Sums of squares for the XY Kondo necklace

Each cell n ∈ ℤ has two spins ½, with Pauli matrices (Xₙ, Yₙ, Zₙ) and (X′ₙ, Y′ₙ, Z′ₙ), and

H = Σₙ [XₙXₙ₊₁ + YₙYₙ₊₁ − 0.5 (XₙX′ₙ + YₙY′ₙ + ZₙZ′ₙ)].

Bound the ground-state energy per cell, e, by writing H as a constant plus squares.

Bounds are rounded outwards (lower ones down, upper ones up), but values after ≈ are rounded to the nearest. Gaps come from the printed numbers.

Term by term, e ≥ −3.5. Anticommuting terms do better: (X₁X₂ + Y₂Y₃ − 0.5Z₂Z′₂)² = 2.25, which leaves −0.5X₁X′₁ and −0.5Y₁Y′₁, so e ≥ −1.5 − 0.5 − 0.5 = −2.5.

A square A†A has a nonnegative mean, and a Pauli string's lies in [−1, 1]. Write ≃ for equality once summed over translates.
A = 3 + 2X₁X₂ + 2Y₂Y₃ has A†A = 17 + 12X₁X₂ + 12Y₂Y₃ ≃ 17 + 12X₁X₂ + 12Y₁Y₂.
B = 1 − X₁X′₁ − Y₁Y′₁ − Z₁Z′₁ has B†B = 4 − 4X₁X′₁ − 4Y₁Y′₁ − 4Z₁Z′₁.
The summand of H is then ≃ (1/12) A†A + (1/8) B†B − 23/12, so e ≥ −23/12 ≈ −1.9167.

A better choice:
C = 11 + 3X′₁X₂ − 3Y₂Y′₂ − Z₂Z′₂ + 6X₁X₂ + 6Y₂Y₃ has C†C = 212 + 36X₁X′₁ + 66X′₁X₂ − 6X₂X′₂ − 66Y₂Y′₂ − 22Z₂Z′₂ − 36Y′₂Y₃ + 132X₁X₂ + 132Y₂Y₃ ≃ 212 + 30X₁X′₁ − 66Y₁Y′₁ − 22Z₁Z′₁ + 66X′₁X₂ − 36Y′₁Y₂ + 132X₁X₂ + 132Y₁Y₂.
D = 9 + 2Y′₁Y₂ − 3X₂X′₂ − Z₂Z′₂ + 5Y₁Y₂ + 5X₂X₃ has D†D = 145 + 20Y₁Y′₁ + 36Y′₁Y₂ − 54X₂X′₂ − 6Y₂Y′₂ − 18Z₂Z′₂ − 30X′₂X₃ + 90Y₁Y₂ + 90X₂X₃ ≃ 145 − 54X₁X′₁ + 14Y₁Y′₁ − 18Z₁Z′₁ − 30X′₁X₂ + 36Y′₁Y₂ + 90X₁X₂ + 90Y₁Y₂.
E = 7 − 3X₂X′₂ − 4Y₂Y′₂ − 4Z₂Z′₂ + X₁X₂ + 2X₂X₃ + 2Y₂Y₃ has E†E = 99 − 74X₂X′₂ − 80Y₂Y′₂ − 80Z₂Z′₂ − 12X′₂X₃ − 16Y′₂Y₃ + 14X₁X₂ + 28X₂X₃ + 28Y₂Y₃ − 8Z₂Z₃ − 6X₁X′₂ + 4X₁X₃ ≃ 99 − 74X₁X′₁ − 80Y₁Y′₁ − 80Z₁Z′₁ − 12X′₁X₂ − 16Y′₁Y₂ + 42X₁X₂ + 28Y₁Y₂ − 8Z₁Z₂ − 6X₁X′₂ + 4X₁X₃.
F = 9 − 8X₂X′₂ − 4Z₂Z′₂ − 4X₁X₂ + 7Y₁Y₂ + 4X₂X₃ + Y₂Y₃ has F†F = 243 − 144X₂X′₂ − 64Y₂Y′₂ − 72Z₂Z′₂ − 64X′₂X₃ − 72X₁X₂ + 126Y₁Y₂ + 56Z₁Z₂ + 72X₂X₃ + 18Y₂Y₃ − 8Z₂Z₃ + 64X₁X′₂ − 32X₁X₃ + 14Y₁Y₃ ≃ 243 − 144X₁X′₁ − 64Y₁Y′₁ − 72Z₁Z′₁ − 64X′₁X₂ + 144Y₁Y₂ + 48Z₁Z₂ + 64X₁X′₂ − 32X₁X₃ + 14Y₁Y₃.
The summand of H is then ≃ 0.00318 C†C + 0.0046 D†D + 0.004 E†E + 0.00038 F†F − 1.8295 + 0.00372 X₁X′₁ − 0.0102 Y₁Y′₁ + 0.00012 Z₁Z′₁ + 0.00044 X′₁X₂ + 0.01288 Y′₁Y₂ − 0.00176 X₁X₂ − 0.00048 Y₁Y₂ + 0.01376 Z₁Z₂ − 0.00032 X₁X′₂ − 0.00384 X₁X₃ − 0.00532 Y₁Y₃, so e ≥ −1.88234, after subtracting the sizes of the leftover strings.

Matrix-product states of bond dimension χ give e ≤ −1.673 (χ = 2), −1.688 (χ = 4), −1.690 (χ = 8) and −1.691 (χ = 32). From its unrounded means, the best has ⟨C†C⟩ = 18.3, ⟨D†D⟩ = 12.5, ⟨E†E⟩ = 5.7 and ⟨F†F⟩ = 31. With their weights these contribute 0.058 + 0.058 + 0.023 + 0.012 = 0.151 to its excess of about 0.191 over −1.88234, and the leftover strings the rest. The best product state found has −1.500, which puts the correlation energy at about 0.191. Gaps to −1.691 below are fractions of that.

A semidefinite program finds the best squares built from all strings, of limited length, in a window of sites (ordered 1, 1′, 2, …), with leftover terms of H bounded by their size:

most factors | most sites spanned | window | strings | e ≥ | gap | time
1 | 1 | 4 | 13 | −3.5 | 947% | 0.01 s
1 | 1 | 12 | 37 | −3.5 | 947% | 0.02 s
2 | 2 | 4 | 40 | −2.210 | 272% | 0.02 s
2 | 2 | 10 | 112 | −2.131 | 230% | 0.07 s
2 | 3 | 6 | 100 | −1.793 | 53% | 0.05 s
3 | 3 | 4 | 112 | −2.210 | 272% | 0.04 s
3 | 3 | 6 | 208 | −1.782 | 48% | 0.3 s
2 | 3 | 10 | 184 | −1.749 | 30% | 0.6 s
3 | 3 | 8 | 304 | −1.753 | 32% | 2 s
3 | 4 | 6 | 397 | −1.775 | 44% | 0.7 s
4 | 4 | 6 | 640 | −1.775 | 44% | 3 s

So −1.749 ≤ e ≤ −1.691. The lower bound comes from the row (2, 3, 10), by a separate certificate that is not printed.

uncertified mean | best row's optimum | trial state
XₙXₙ₊₁ | −0.645 | −0.707
YₙYₙ₊₁ | −0.645 | −0.520
XₙX′ₙ | 0.444 | 0.618
YₙY′ₙ | 0.444 | 0.319
ZₙZ′ₙ | 0.028 | −0.009
X′ₙXₙ₊₁ | −0.475 | −0.631
Y′ₙYₙ₊₁ | −0.475 | −0.339
ZₙZₙ₊₁ | −0.361 | −0.310
XₙX′ₙ₊₁ | −0.494 | −0.631